Raising a lower bound a few Pauli strings at a time: 6 electrons in 4 orbitals of carbon disulfide

Carbon disulfide (CS₂, SMILES S=C=S, with its heavy atoms numbered from the left). It lies along z. Bond lengths in Å: S1–C, C–S3 1.55. We keep 6 electrons in 4 delocalized RHF/cc-pVDZ orbitals, named by their main parts, and freeze the other 32. Filled in the mean field: 1 = πy(S1–C) + πy(C–S3), 2 = πx(S1–C), 3 = πy(S1–C) − πy(C–S3). Empty: 4 = πy*(S1–C–S3).

With 3 up and 3 down electrons there are 16 determinants, which fit in 4 qubits. Qubits 1 and 2 say which orbital has no up electron, as 00, 10, 01 or 11 for orbitals 1 to 4, and qubits 3 and 4 say which has no down electron. In Pauli strings, with rounded coefficients in millihartree and without its constant or any very small terms, H is defined as the average of this sum and its image under the exchange of qubits 1 ↔ 3 and 2 ↔ 4:
−16 X1 + 182 Z1 + 21 X2 + 203 Z2 − 52 X1X2 + 16 X1Z2 + 52 Y1Y2 + 21 Z1X2 − 131 Z1Z2 + 19 X1X3 + 16 X1Z3 + 14 Z1Z3 − 38 X1X4 − 16 X1Z4 − 21 Z1X4 − 16 Z1Z4 + 27 X2X4 + 21 X2Z4 + 10 Z2Z4 + 5 X1X2X3 − 18 X1X2Z3 − 28 X1Z2X3 − 16 X1Z2Z3 − 3 X1X2X4 + 37 X1Z2X4 + 16 X1Z2Z4 + 5 Y1Y2X3 − 37 Z1X2X3 + 16 Z1Z2X3 + 18 Y1Y2Z3 − 3 Y1Y2X4 − 21 Z1X2Z3 + 4 Z1Z2Z3 + 46 Z1X2X4 + 21 Z1X2Z4 − 21 Z1Z2X4 − 19 Z1Z2Z4 + 26 X1X2X3X4 + 5 X1X2X3Z4 − 40 Y1Y2X3X4 + 3 X1X2Z3X4 + 35 X1X2Z3Z4 + 19 X1Z2X3Z4 + 5 Y1Y2X3Z4 + 38 X1Z2Z3X4 − 16 X1Z2Z3Z4 + 26 Y1Y2Y3Y4 + 3 Y1Y2Z3X4 − 35 Y1Y2Z3Z4 + 27 Z1X2Z3X4 − 21 Z1X2Z3Z4 + 23 Z1Z2Z3Z4

E₀ is the lowest eigenvalue of this H. Its energy is linear in the moments, the expectation values of Pauli strings. As H is real, we can take the state to be real, so that strings with an odd number of Y's have moment zero. We also average the state over the exchange, so that a string and its image have the same moment. Minimizing ⟨H⟩ over all values of the moments that meet a chosen set of necessary conditions is a semidefinite program, and gives a lower bound (the moment or sum-of-squares hierarchy, or bootstrap).

The conditions that we impose are:
- Box bounds: every moment is within ±1.
- The square O†O has ⟨O†O⟩ ≥ 0 for every real combination O of the operators in a chosen basis, so that their moment matrix ⟨A†B⟩ is positive semidefinite. The basis can hold 1 and any string on one or two qubits, times i if it has an odd number of Y's. Products follow from X² = Y² = Z² = 1, XY = iZ, YZ = iX and ZX = iY. A moment enters the program when it first appears in H or in a condition, so a larger basis can bring new unknowns. So we test a candidate on the known part of its matrix, leaving out the operators whose products with it are new moments.

This H is small enough to diagonalize, so we do that first. To make a trial state, we take the main kets of the exact lowest state, and optimize and round their amplitudes. This trial state, which we don't normalize, gives an upper bound. Its kets give the qubits in order, with Z = 1 on 0 and Z = −1 on 1.
ψ = 200|1111⟩ − 22|0000⟩ − 18|0101⟩ − 5|1100⟩ − 5|0011⟩ − 2|1010⟩
Its energy is U ≈ −486.458, and its correlation energy, counted from its first ket, is 16.5. By the gap we mean U minus the lower bound, and by a gain or loss a rise or fall of the lower bound. We also use E₀ to judge our progress and decide when to stop.

We start with these operators in the basis:
Basis: 1, X1, iY1, Z1, X2, iY2, Z2, X3, iY3, Z3, X4, iY4, Z4
The bound is then −1183.

At each step we look for single operators or small groups that would rule out the current minimizer, and shortlist them, mainly by cheap estimates that use ψ. We try each candidate by solving again, and keep the one that raises the bound most per operator. Those that we show or work through are picked afterwards: the winner, and a sample that favours large gains and violations. Choices are made before rounding, and ties or very near ties are broken arbitrarily. Gains, losses and computed bounds follow from the rounded gaps, so a very small gain or loss shows as zero. Moments, matrix entries, weights and other diagnostics are each rounded from unrounded values, so they can disagree in the last digits, or show as zero when small. Numbers are computed in floating point unless they are called proved. Proved bounds are rounded outwards, and the windows between them come from the printed numbers, as do percentages. By the minimizer we mean the optimal moments, taken near their analytic centre if they aren't unique.

The dual solution is a certificate: it writes ⟨H⟩ as the bound plus nonnegative terms, such as weighted squares. A term's slack is its value in ψ, so the slacks add up to the gap and show where the bound, or ψ, falls short. In a tight certificate, an operator's square can therefore have a large weight only if the operator nearly annihilates ψ. A certificate's split into squares isn't unique, so squares that we quote in different places can come from different splits. In tables, O combines the new operators, and perhaps some already in the basis, so that its square has a negative average at the minimizer.

Step 1. The gap is 697. We try 51 candidates, and show 6.
The off-diagonal moments that lower the minimizer's energy most, relative to ψ, are ⟨Z1X2X4⟩ = −1 (0.04 in ψ; coefficient 46 in ⟨H⟩, counting every term with this moment), ⟨X1Z2Z3X4⟩ = −1 (0.00 in ψ; coefficient 38 in ⟨H⟩), ⟨X1Z2X4⟩ = −1 (0.00 in ψ; coefficient 37 in ⟨H⟩) and ⟨Z1X2X3⟩ = 1 (0.00 in ψ; coefficient −37 in ⟨H⟩).
add | O | ⟨O†O⟩ | in ψ | gain
Z1X2 | Z3 − Z4 − Z1X2 | −3.0 | 1.0 | 127
Z1Z2, X3Z4, Z3X4 | Z1 + Z1Z2 − 0.8 X3Z4 − 0.8 Z3X4 | −5.4 | 1.4 | 334
Z1X3 | Z1X3 + 0.9 Z2 − 0.9 Z4 | −2.3 | 1.0 | 93
iZ1Y3 | iZ1Y3 + 0.8 iY3 + 0.8 iY4 | −1.2 | 0.71 | 23
X2Z3 | X2Z3 − 0.6 X1 + 0.6 X2 + 0.6 X4 | −1.8 | 0.94 | 108
Z3Z4 | Z1 − Z2 + Z3Z4 | −3.0 | 1.0 | 75
We keep Z1X2. To see why Z1X2 and iY2 go together, note that Z1X2|1111⟩ = −iY2|1111⟩. So this ket of ψ is annihilated by Z1X2 + iY2. Its square averages to 0.032 in ψ, against 1.0 for Z1X2 alone. The new certificate has Z1X2 in the square of iY2 + 0.71 Z1X2 − 0.52 Z1 + 0.5 X4 + …, with weight 66, and its cross terms with Z1X2 supply all of the coefficient 46 of ⟨Z1X2X4⟩ in ⟨H⟩.

Step 2. The gap is 570. We try 50 candidates, and show 8.
Terms with most slack, taking at most one from each block: 23(1 + ⟨Z1Z2Z3Z4⟩) has 46; 38(1 + ⟨X1Z2Z3X4⟩) has 38; 19(1 − ⟨Z1Z2Z4⟩) has 37.
(a) The minimizer has ⟨X1X2X4⟩ = 1 (0.00 in ψ; coefficient −3 in ⟨H⟩) and ⟨X1X3⟩ = −0.06. For O = X2X4 − 0.7 X1 − 0.7 X3,
⟨O†O⟩ = 1.98 − 2.8⟨X1X2X4⟩ + 0.98⟨X1X3⟩ = 1.98 − 2.80 − 0.06 = −0.88, against 1.8 in ψ.
Adding X2X4 would constrain ⟨X1X2X4⟩, whose box-bound term has slack 3. It gains 3.
(b) The minimizer has ⟨Y1Y2X3⟩ = −1 (0.00 in ψ; coefficient 5 in ⟨H⟩), ⟨Y1Y2X3Z4⟩ = −1 (0.00 in ψ; coefficient 5 in ⟨H⟩), ⟨Y1Y2Z3Z4⟩ = 1 (0.04 in ψ; coefficient −35 in ⟨H⟩) and ⟨Z2⟩ = −0.96. For O = Y1Y2 + 0.8 X3 + 0.8 X3Z4 − 0.5 Z3Z4,
⟨O†O⟩ = 2.53 + 1.6⟨Y1Y2X3⟩ + 1.6⟨Y1Y2X3Z4⟩ − ⟨Y1Y2Z3Z4⟩ + 1.28⟨Z2⟩ = 2.53 − 1.60 − 1.60 − 1.00 − 1.23 = −2.90, against 1.2 in ψ.
Adding Y1Y2, X3Z4 and Z3Z4 would bring in the new moment ⟨Y1Y2Z4⟩, and constrain ⟨X1Z2Z3X4⟩, ⟨Z1Z2Z4⟩, ⟨X1Z2X4⟩, ⟨Y1Y2Z3Z4⟩ and 10 more, whose box-bound terms have slack 38 + 37 + 37 + 33 + 143 = 288. They gain 292, and separately they gain 27, 134 and 96.
Gains from other candidates: iX1Y3 → 5; Z1Z4 → 52; iY2X4 → 22; Z2Z4 → 54; X3Z4 → 134; Z3Z4 → 96.
We keep X3Z4. Note that X3Z4|1111⟩ = −iY3|1111⟩. So this ket of ψ is annihilated by X3Z4 + iY3. Its square averages to 0.032 in ψ, against 1.0 for X3Z4 alone. The new certificate has X3Z4 in the square of iY3 + 0.65 X3Z4 + 0.4 Z1X2 + 0.39 X2 + …, with weight 74, and its cross terms with X3Z4 supply all of the coefficient 37 of ⟨X1Z2X4⟩ in ⟨H⟩.

Step 3. The gap is 436. We try 50 candidates, and show 6.
Off the diagonal, the energy is lowered most by ⟨X1X2Z3Z4⟩ = −1 (−0.04 in ψ; coefficient 35 in ⟨H⟩), ⟨Y1Y2Z3Z4⟩ = 1 (0.04 in ψ; coefficient −35 in ⟨H⟩) and ⟨Y1Y2X3X4⟩ = 1 (0.22 in ψ; coefficient −40 in ⟨H⟩).
The minimizer has ⟨Z1Z2Z4⟩ = 1 (−0.96 in ψ), ⟨Z1Z2⟩ = 0.98 and ⟨Z1Z2Z3⟩ = −1. For O = Z1 − Z2 + Z3Z4,
⟨O†O⟩ = 3 − 2⟨Z1Z2⟩ + 2⟨Z1Z2Z3⟩ − 2⟨Z1Z2Z4⟩ = 3.00 − 1.96 − 2.00 − 2.00 = −2.96, against 1.0 in ψ.
Adding Z3Z4 would constrain ⟨Z1Z2Z4⟩, ⟨Z1Z2X4⟩, ⟨Z1X2Z3Z4⟩ and ⟨Z1Z2X3⟩, whose box-bound terms have slack 37 + 21 + 21 + 16 = 95. It gains 95.
Other candidates:
add | O | ⟨O†O⟩ | in ψ | gain
iZ1Y2, X2Z4 | X2 + iZ1Y2 + X2Z4 | −2.9 | 1.0 | 56
Z1Z2 | Z3 − Z4 + Z1Z2 | −3.0 | 1.0 | 90
iY1Z3 | iY1Z3 + 0.8 iY1 + 0.8 iY2 | −1.2 | 0.71 | 43
iX2Y3 | iX2Y3 − 0.8 iY4 + 0.8 X3Z4 | −1.2 | 2.3 | 21
Z2X4 | Z1 − 0.7 Z2 − 0.7 Z2X4 | −0.79 | 0.60 | 20
We keep Z3Z4. Note that Z3Z4|1111⟩ = |1111⟩. So this ket of ψ is annihilated by Z3Z4 − 1. Its square averages to 0.032 in ψ, against 1.0 for Z3Z4 alone. The new certificate has Z3Z4 in the square of iY4 + 0.99 Z3Z4 − 0.63 X2 − 1.75 + …, with weight 17, and its cross terms with Z3Z4 supply all of the coefficient −21 of ⟨Z1Z2X4⟩ in ⟨H⟩.

Step 4. The gap is 341. We try 51 candidates, and show 8.
The minimizer has ⟨Y1Y2X3⟩ = −1 (0.00 in ψ; coefficient 5 in ⟨H⟩) and ⟨Z2⟩ = −0.96. For O = iY4 − 0.7 X4 + 0.7 iX1Y3,
⟨O†O⟩ = 1.98 + 1.4⟨Z2⟩ + 1.4⟨Y1Y2X3⟩ = 1.98 − 1.34 − 1.40 = −0.76, against 0.62 in ψ.
Adding iX1Y3 would bring in the new moments ⟨X1Y2Y3⟩ and ⟨Y1X2Y3⟩, and constrain ⟨Y1Y2X3⟩, whose box-bound term has slack 5. It gains 6.
Other candidates:
add | O | ⟨O†O⟩ | in ψ | gain
X1X2 | X3 + X1X2 + X3Z4 | −2.9 | 1.1 | 60
Y1Y2 | X3 + Y1Y2 + X3Z4 | −2.9 | 1.1 | 63
Z1Z2 | Z1Z2 + Z3Z4 − 1 | −2.9 | 1.1 | 61
iZ1Y3 | iZ1Y3 + 0.8 iY3 + 0.8 iY4 | −1.2 | 0.71 | 24
iZ1Y4 | iZ1Y4 + 0.8 iY3 + 0.8 iY4 | −1.2 | 0.71 | 44
iX2Y3 | iY4 − 0.7 X4 − 0.7 iX2Y3 | −0.76 | 0.62 | 3
iY2X4 | iY1 − 0.7 X1 − 0.7 iY2X4 | −0.75 | 0.64 | 3
We keep Y1Y2.

Step 5. The gap is 278.3. We try 50 candidates, and show 8.
Terms with most slack: 23(1 + ⟨Z1Z2Z3Z4⟩) has 46; 35(1 + ⟨X1X2Z3Z4⟩) has 33; 40(1 − ⟨Y1Y2X3X4⟩) has 31.
(a) The minimizer has ⟨X1X2X3⟩ = −1 (0.00 in ψ; coefficient 5 in ⟨H⟩), ⟨X1X2X3Z4⟩ = −1 (0.00 in ψ; coefficient 5 in ⟨H⟩) and ⟨Z2⟩ = −0.99. For O = X3 + X1X2 + X3Z4,
⟨O†O⟩ = 3 + 2⟨X1X2X3⟩ + 2⟨Z2⟩ + 2⟨X1X2X3Z4⟩ = 3.00 − 2.00 − 1.98 − 2.00 = −2.98, against 1.1 in ψ.
Adding X1X2 would bring in the new moment ⟨X1X2Z4⟩, and constrain ⟨X1X2Z3Z4⟩, ⟨X1X2Z3⟩, ⟨X1X2X3⟩, ⟨X1X2X3Z4⟩ and ⟨X1X2X4⟩, whose box-bound terms have slack 33 + 17 + 5 + 5 + 3 = 63. It gains 40.3.
(b) The minimizer has ⟨Z1Z2Z3Z4⟩ = −1 (1.00 in ψ) and ⟨Z1Z2Z3⟩ = −0.88. For O = Z1 + Z1Z2 + Z3Z4,
⟨O†O⟩ = 3 + 2⟨Z2⟩ + 2⟨Z1Z2Z3⟩ + 2⟨Z1Z2Z3Z4⟩ = 3.00 − 1.98 − 1.76 − 2.00 = −2.74, against 1.1 in ψ.
Adding Z1Z2 would constrain ⟨Z1Z2Z3Z4⟩ and ⟨X1Z2Z3Z4⟩, whose box-bound terms have slack 46 + 16 = 62. It gains 57.6.
Gains from other candidates: iY1X2 → 13.2; Z1Z3 → 2.2; iX1Y4 → 4.8; Z1X4 → 18.9; iZ1Y4 → 27.1; Z1Z4 → 0.9.
We keep Z1Z2. Note that Z1Z2|1111⟩ = −Z1|1111⟩. So this ket of ψ is annihilated by Z1Z2 + Z1. Its square averages to 0.050 in ψ, against 1.0 for Z1Z2 alone. The new certificate has Z1Z2 in the square of Z1Z2 + 0.85 Z1 − 0.78 X2 − 0.48 X3Z4 + …, with weight 17, and its cross terms with Z1Z2 supply all of the coefficient −16 of ⟨X1Z2Z3Z4⟩ in ⟨H⟩.

Step 6. The gap is 220.7. We try 50 candidates, and show 8.
(a) The minimizer has ⟨X1X2X3⟩ = −1 (0.00 in ψ; coefficient 5 in ⟨H⟩), ⟨X1X2X4⟩ = 1 (0.00 in ψ; coefficient −3 in ⟨H⟩), ⟨X1X2Z3⟩ = 1 (0.05 in ψ; coefficient −18 in ⟨H⟩), ⟨X1X2⟩ = 0.04 and ⟨Z1X2⟩ = 0.00. For O = X3X4 + 0.6 X1 − 0.6 Z1 − 0.6 X2,
⟨O†O⟩ = 2.08 + 1.2⟨X1X2X3⟩ − 1.2⟨X1X2Z3⟩ − 1.2⟨X1X2X4⟩ − 0.72⟨X1X2⟩ + 0.72⟨Z1X2⟩ = 2.08 − 1.20 − 1.20 − 1.20 − 0.03 + 0.00 = −1.55, against 2.0 in ψ.
Adding X3X4 would bring in the new moment ⟨X1X2Z4⟩, and constrain ⟨X1X2Z3Z4⟩, ⟨Y1Y2X3X4⟩, ⟨X1X2Z3⟩, ⟨X1X2X3⟩ and 2 more, whose box-bound terms have slack 33 + 31 + 17 + 5 + 6 = 92. It gains 67.6.
(b) The minimizer has ⟨Z2⟩ = −0.98. For O = X3Z4 + 0.7 X3 + 0.7 iX1Y4,
⟨O†O⟩ = 1.98 + 1.4⟨Z2⟩ + 1.4⟨X1X2X3⟩ = 1.98 − 1.37 − 1.40 = −0.79, against 0.62 in ψ.
Adding iX1Y4 would bring in 4 new moments, and constrain ⟨X1X2X3⟩, whose box-bound term has slack 5. It gains 4.6.
Gains from other candidates: X1X2 → 37.0; X1Z3 → 23.5; Z1Z3 and iY3X4 → 17.2; iY1X4 → 2.5; Z1X4 → 18.2; X2Z4 → 0.9.
We keep X3X4. The new certificate has X3X4 in the square of X3X4 − 0.94 Y1Y2 + 0.83 Z1Z2 − 1.36 + …, with weight 21, and its cross terms with X3X4 supply all of the coefficient −40 of ⟨Y1Y2X3X4⟩ in ⟨H⟩.

Step 7. The gap is 153.1. We try 50 candidates, and show 6.
Terms with most slack: the square of Y1Y2 − 0.92 X3X4 − 0.76 Z1Z2 + 1.68 + … with weight 23 has 41; 27(1 + ⟨Z1X2Z3X4⟩) has 27.
Off the diagonal, the energy is lowered most by ⟨Z1X2Z3X4⟩ = −1 (0.00 in ψ; coefficient 27 in ⟨H⟩), ⟨X1X2X3X4⟩ = −1 (−0.21 in ψ; coefficient 26 in ⟨H⟩), ⟨Y1Y2Y3Y4⟩ = −1 (−0.21 in ψ; coefficient 26 in ⟨H⟩) and ⟨Y1Y2Z3Z4⟩ = 0.53 (0.04 in ψ; coefficient −35 in ⟨H⟩).
add | O | ⟨O†O⟩ | in ψ | gain
X1Z2 | X1Z2 + 0.6 X3X4 + 0.6 X3Z4 + 0.5 iY1 | −1.3 | 0.78 | 16.9
iX1Y3 | Z1 − 0.8 Z4 − 0.5 X3X4 + 0.4 iX1Y3 | −0.095 | 0.29 | 1.1
iY1Z3 | iY2 − 0.8 X2 + 0.8 iY1Z3 + 0.6 iY1 | −0.50 | 0.12 | 15.2
iX1Y4 | Z1 + 0.8 Z3Z4 − 0.7 X3X4 − 0.5 iX1Y4 | −0.13 | 0.67 | 2.5
iX3Y4 | X3X4 − 0.8 iX3Y4 + 0.5 Z1Z2 − 0.4 Y1Y2 | −0.46 | 0.26 | 24.2
Z3X4 | Z3X4 + 0.7 Z1X2 + 0.6 X4 + 0.6 Y1Y2 | −1.6 | 1.1 | 33.1
We keep Z3X4. Note that Z3X4|1111⟩ = −X4|1111⟩. So this ket of ψ is annihilated by Z3X4 + X4. Its square averages to 0.082 in ψ, against 1.0 for Z3X4 alone. The new certificate has Z3X4 in the square of iY3 + 0.92 X3Z4 + 0.81 X2 + 0.71 Z1X2 + 0.67 Z3X4 + 0.37 X4 + …, with weight 29, and its cross terms with Z3X4 supply all of the coefficient 27 of ⟨Z1X2Z3X4⟩ in ⟨H⟩.

Step 8. The gap is 120.0. We try 50 candidates, and show 10.
add | O | ⟨O†O⟩ | in ψ | gain
X1X2 | X1X2 + X3Z4 + 0.6 X3 + 0.6 X3X4 | −1.7 | 1.3 | 13.2
X1Z2 | X1Z2 + 0.6 X3X4 + 0.6 X3Z4 + 0.5 iY1 | −1.3 | 0.78 | 14.3
iY1X2 | Y1Y2 + 0.8 iY1X2 − 0.4 X3X4 − 0.4 Z3Z4 | −0.45 | 0.18 | 28.6
X1X3, X2Z4 | X2Z4 + 0.7 X2 + 0.7 X1X3 | −0.81 | 0.62 | 12.9
iX1Y3 | Z1 + 0.4 iX1Y3 − 0.4 X3X4 + 0.8 | −0.17 | 0.27 | 3.0
X1Z4 | X2 − iY2 − 0.9 X1 − 0.9 X1Z4 | −0.056 | 0.072 | 1.2
iZ2Y3 | X4 − iY4 − 0.9 iY3 − 0.9 iZ2Y3 | −0.056 | 0.072 | 0.9
iX3Y4 | X3X4 − 0.8 iX3Y4 − 0.4 Z1 − 0.4 Y1Y2 | −0.45 | 0.18 | 29.6
iX3Y4, Y3Y4 | Y3Y4 + 0.8 Y1Y2 + 0.7 iX3Y4 | −0.68 | 0.45 | 65.5
iY3X4, Y3Y4 | Y3Y4 + 0.7 Y1Y2 + 0.7 iY3X4 | −0.81 | 0.32 | 60.2
We keep iX3Y4 and Y3Y4.

Step 9. The gap is 54.5. We try 50 candidates, and show 11.
Terms with most slack: 26(1 + ⟨X1X2X3X4⟩) has 20; 19(1 + ⟨X1Z2X3Z4⟩) has 16; the square of iY3 + 0.74 X3Z4 + 0.67 X2 + 0.57 Z1X2 + … with weight 42 has 8.
(a) The minimizer has ⟨X1X2X3Z4⟩ = −1 (0.00 in ψ; coefficient 5 in ⟨H⟩), ⟨X1X2X3X4⟩ = −1 (−0.21 in ψ; coefficient 26 in ⟨H⟩), ⟨Z1Z2⟩ = 0.89, ⟨Y1Y2X3X4⟩ = 0.20 and ⟨Y1Y2X3Z4⟩ = −0.03. For O = X1X2 + 0.6 X3X4 + 0.6 X3Z4 + 0.5 Y1Y2,
⟨O†O⟩ = 1.97 + 1.2⟨X1X2X3X4⟩ + 1.2⟨X1X2X3Z4⟩ − ⟨Z1Z2⟩ + 0.6⟨Y1Y2X3X4⟩ + 0.6⟨Y1Y2X3Z4⟩ = 1.97 − 1.20 − 1.20 − 0.89 + 0.12 − 0.02 = −1.22, against 0.86 in ψ.
Adding X1X2 would constrain ⟨X1X2X3X4⟩ and ⟨X1X2X3Z4⟩, whose box-bound terms have slack 20 + 5 = 25. It gains 23.7.
(b) The minimizer has ⟨X1Z2X3Z4⟩ = −1 (−0.17 in ψ; coefficient 19 in ⟨H⟩). For O = X1Z2 + 0.7 X3X4 + 0.7 X3Z4,
⟨O†O⟩ = 1.98 + 1.4⟨X1X2X3Z4⟩ + 1.4⟨X1Z2X3Z4⟩ = 1.98 − 1.40 − 1.40 = −0.82, against 1.7 in ψ.
Adding X1Z2 would constrain ⟨X1Z2X3Z4⟩ and ⟨X1X2X3Z4⟩, whose box-bound terms have slack 16 + 5 = 21. It gains 15.8.
Gains from other candidates: iX1Y3 → 2.7; Y1Y3 → 2.7; Z1Z3 → 1.1; Z1X4 → 1.1; Z1Z4 → 0.1; iX2Y4 → 0.8; iZ2Y4 → 0.5; iY3X4 → 2.9; iZ3Y4 → 0.7.
We keep X1X2.

Step 10. The gap is 30.8. We try 49 candidates, and show 7.
Terms with most slack: 19(1 + ⟨X1Z2X3Z4⟩) has 16; the square of iY3 + 0.71 X3Z4 + 0.56 X2 + 0.54 Z1X2 + … with weight 48 has 8.
Off the diagonal, the energy is lowered most by ⟨X1Z2X3Z4⟩ = −1 (−0.17 in ψ; coefficient 19 in ⟨H⟩), ⟨Z1X2Z3X4⟩ = −0.39 (0.00 in ψ; coefficient 27 in ⟨H⟩), ⟨X2X4⟩ = −0.33 (0.00 in ψ; coefficient 27 in ⟨H⟩) and ⟨X1Z2X3⟩ = 0.39 (0.18 in ψ; coefficient −28 in ⟨H⟩).
add | O | ⟨O†O⟩ | in ψ | gain
X1Z2 | X1Z2 + 0.7 iY1 + 0.7 X3Z4 | −0.67 | 0.36 | 11.3
iZ1Y2 | Z1X2 − 0.9 iZ1Y2 + 0.6 Z3X4 + 0.3 X4 | −0.061 | 0.18 | 0.6
X1X3, Z2Z4 | Z2Z4 + 0.8 X1X3 − 0.6 Z1Z2 | −0.55 | 0.54 | 13.0
Z1X3, X1Z4, Z2X3 | Z2X3 − 0.7 Z1X3 + 0.7 X1Z4 | −0.67 | 0.36 | 14.4
iX1Y4 | iX3Y4 + 0.9 Y3Y4 + 0.4 iX1Y4 − 0.2 X1X2 | −0.029 | 0.066 | 0.5
iY2Z3 | iY2 + 0.7 Z1X2 + 0.4 iY2Z3 + 0.3 Z3X4 | −0.020 | 0.14 | 0.6
Y2Y4 | Z2 + Z4 − 0.6 Y2Y4 + 1.9 | −0.35 | 0.56 | 1.4
We keep X1Z2. The new certificate has X1Z2 in the square of iY1 + 0.78 X1Z2 + 0.6 X2 + 0.59 X3Z4 + …, with weight 21, and its cross terms with X1Z2 supply all of the coefficient 19 of ⟨X1Z2X3Z4⟩ in ⟨H⟩.

Step 11. The gap is 19.49. We try 48 candidates, and show 12.
Terms with most slack: the square of iY1 + iY3 + 0.96 X2 + 0.95 X4 + … with weight 13 has 9.5.
(a) The minimizer has ⟨Y1Y2Y3Y4⟩ = −0.43 (−0.21 in ψ; coefficient 26 in ⟨H⟩) and ⟨Z2⟩ = −0.944. For O = Y1Y2 + 0.9 iY1X2 + 0.4 Y3Y4,
⟨O†O⟩ = 1.97 + 1.8⟨Z2⟩ + 0.8⟨Y1Y2Y3Y4⟩ = 1.970 − 1.699 − 0.344 = −0.073, against 0.045 in ψ.
Adding iY1X2 would bring in the new moments ⟨Y1X2Y3⟩, ⟨Y1X2Y4⟩ and ⟨X1Y2Y3X4⟩. It gains 1.33.
(b) The minimizer has ⟨Z1Z2Z3Z4⟩ = 0.52 (1.00 in ψ), ⟨X1X3⟩ = −0.49 (−0.17 in ψ; coefficient 19 in ⟨H⟩) and ⟨Z1Z2⟩ = 0.87. For O = Z1Z2 + Z3Z4 − 0.8 X1X3 − 1.9,
⟨O†O⟩ = 6.25 + 2⟨Z1Z2Z3Z4⟩ − 7.6⟨Z1Z2⟩ + 3.04⟨X1X3⟩ = 6.25 + 1.04 − 6.61 − 1.49 = −0.81, against 0.24 in ψ.
Adding X1X3 gains 5.25.
Gains from other candidates: X1X3 and Z1Z3 → 7.02; iX1Y3 → 4.73; Y1Y3 → 5.07; iY1Z3 → 4.78; Z1X3 → 3.20; Z1Z3 → 1.85; X1X4 → 2.22; Y1Y4 → 4.66; Z2X3 → 0.49; iY2X4 → 1.15.
We keep X1X3. The new certificate has X1X3 in the square of iX3Y4 − 0.62 X3X4 + 0.2 X1X3 + 0.78 + …, with weight 66.

Step 12. The gap is 14.24. We try 46 candidates, and show 6.
Terms with most slack: the square of Z3X4 + Z1X2 + 0.91 iY1 + 0.91 iY3 + … with weight 14 has 6.4.
The minimizer has ⟨Y1Y3⟩ = 0.38 (0.17 in ψ; coefficient 0 in ⟨H⟩), ⟨Y1Y2Y3Y4⟩ = −0.40 (−0.21 in ψ; coefficient 26 in ⟨H⟩), ⟨Y2Y4⟩ = 0.26 (0.00 in ψ; coefficient 0 in ⟨H⟩) and ⟨Z1⟩ = −0.89. For O = Y3Y4 + 0.8 iX3Y4 + 0.5 Y1Y2 − 0.5 Y1Y4,
⟨O†O⟩ = 2.14 + 1.6⟨Z1⟩ + ⟨Y1Y2Y3Y4⟩ − ⟨Y1Y3⟩ − 0.5⟨Y2Y4⟩ = 2.140 − 1.424 − 0.400 − 0.380 − 0.130 = −0.194, against 0.22 in ψ.
Adding Y1Y4 would bring in the new moments ⟨Y1X2Y4⟩, ⟨Y1Z2Y4⟩ and ⟨Z1Y2Y3⟩. It gains 4.72.
Gains from other candidates: iY1Z2 → 2.33; iY1X3 → 1.21; iZ1Y3 → 1.62; X2X3 → 2.71; Z2Z3 → 1.26.
We keep Y1Y4. The new certificate has Y1Y4 in the square of iX3Y4 + 0.62 Y3Y4 − 0.18 Y1Y4 + 0.55 + …, with weight 76.

Step 13. The gap is 9.52. We try 46 candidates, and show 6.
Off the diagonal, the energy is lowered most by ⟨Z1X2X3⟩ = 0.11 (0.00 in ψ; coefficient −37 in ⟨H⟩), ⟨X1Z2X3⟩ = 0.31 (0.18 in ψ; coefficient −28 in ⟨H⟩) and ⟨Y1Y2Y3Y4⟩ = −0.34 (−0.21 in ψ; coefficient 26 in ⟨H⟩).
add | O | ⟨O†O⟩ | in ψ | gain
iY1Z2 | X4 − iY4 + 0.8 X2 − 0.8 iY2 − 0.6 iY1Z2 − 0.5 iY1 | −0.043 | 0.10 | 1.32
X1Z3 | X1 − 0.6 X3Z4 − 0.5 iY1 + 0.5 X1Z3 − 0.3 X3 | −0.063 | 0.070 | 1.53
Z1Z3 | Z1 + Z3 + Z1Z3 + 1 | −0.38 | 0.32 | 1.79
Z1X4 | X4 + 0.7 X2 + 0.7 Z1X2 + 0.6 Z1X4 + 0.5 Z3X4 | −0.12 | 0.25 | 1.15
Z1Z4 | Z1 + Z4 + Z1Z4 + 1 | −0.46 | 0.19 | 1.52
iY3X4 | Y3Y4 + 0.9 iY3X4 + 0.33 Y1Y2 + 0.1 Z1 + 0.1 X1X3 | −0.016 | 0.032 | 1.59
We keep Z1Z3. The new certificate has Z1Z3 in the square of Z3 + 0.95 Z1 − 0.7 iX3Y4 + 0.69 Z1Z3 − 0.77 + …, with weight 11, and its cross terms with Z1Z3 supply 10 of the coefficient 18 of ⟨Y1Y2Z3⟩ in ⟨H⟩.

Steps 14 to 19, showing only what we keep:
step | gap | add | O | ⟨O†O⟩ | in ψ | gain
14 | 7.73 | X2X4, iY2X4 | Z2 − X2X4 + iY2X4 − 0.9 Z1 − 0.5 X1X3 | −0.31 | 0.018 | 3.24
15 | 4.49 | iY3X4 | Y3Y4 + 0.9 iY3X4 − 0.8 X3X4 + 0.8 iX3Y4 + 0.5 Y1Y2 | −0.038 | 0.027 | 2.93
16 | 1.556 | iX2Y4 | X2X4 − 0.5 iX2Y4 − 0.5 iY2X4 + 0.2 X1X3 | −0.014 | 0.0040 | 0.718
17 | 0.838 | iX1Y3 | X1X3 − iX1Y3 − 0.5 X3X4 + 0.5 iY3X4 − 0.2 Z4 + 0.2 iX2Y4 | −0.025 | 0.015 | 0.444
18 | 0.394 | Z2Z3 | X2X4 + 0.74 Z1Z3 − 0.7 Z2Z3 − 0.53 iY2X4 − 0.42 iX2Y4 + 0.35 X1X3 | −0.0029 | 0.0026 | 0.247
19 | 0.147 | X2Z3 | (no short one found with round coefficients and a sizeable violation) | – | – | 0.098

With 21 operators added, the bound is −486.507 and the gap is 0.049. We stop here, because little is left to gain in this way.

Putting every allowed operator into the basis would leave a gap of 0.008.

To see which of the first 18 choices still matter, we take each out of the final basis in turn:
operators | gain when added | loss if removed now
Z1X2 | 127 | 0.058
X3Z4 | 134 | 16.21
Z3Z4 | 95 | 46.0
Y1Y2 | 63 | 21.29
Z1Z2 | 57.6 | 50.1
X3X4 | 67.6 | 3.48
Z3X4 | 33.1 | 0.154
iX3Y4, Y3Y4 | 65.5 | 25.94
X1X2 | 23.7 | 0.093
X1Z2 | 11.3 | 16.24
X1X3 | 5.25 | 2.241
Y1Y4 | 4.72 | 0.040
Z1Z3 | 1.79 | 1.227
X2X4, iY2X4 | 3.24 | 4.87
iY3X4 | 2.93 | 1.011
iX2Y4 | 0.718 | 0.640
iX1Y3 | 0.444 | 0.391
Z2Z3 | 0.247 | 0.151

The sum-of-squares certificate for the conditions that we chose, rounded to rational numbers and verified in exact arithmetic, proves E₀ ≥ −486.508. These are some of its main squares:
weight | operator | slack
45 | Y3Y4 + 0.86 iY3X4 + 0.68 iX3Y4 − 0.58 X3X4 + … | 0.010
37 | X2X4 − 0.57 iY2X4 + 0.45 Z1 − 0.42 Z2 + … | 0.011
17 | X1Z2 + 0.85 iY1 + 0.6 X3Z4 + 0.59 iY3 + … | 0.007
13 | Z3Z4 + 0.81 Z1Z2 + 0.74 X3X4 − 1.61 + … | 0.009
11 | X1X3 − 0.97 iX1Y3 + 0.84 iY3 + 0.84 X3Z4 + … | 0.013

With the trial state, we have proved −486.508 ≤ E₀ ≤ −486.458, a window of 0.050, or 0.30% of ψ's correlation energy. Our earlier diagonalization gave E₀ ≈ −486.466, so the lower bound is off by 0.042 and the upper by 0.008.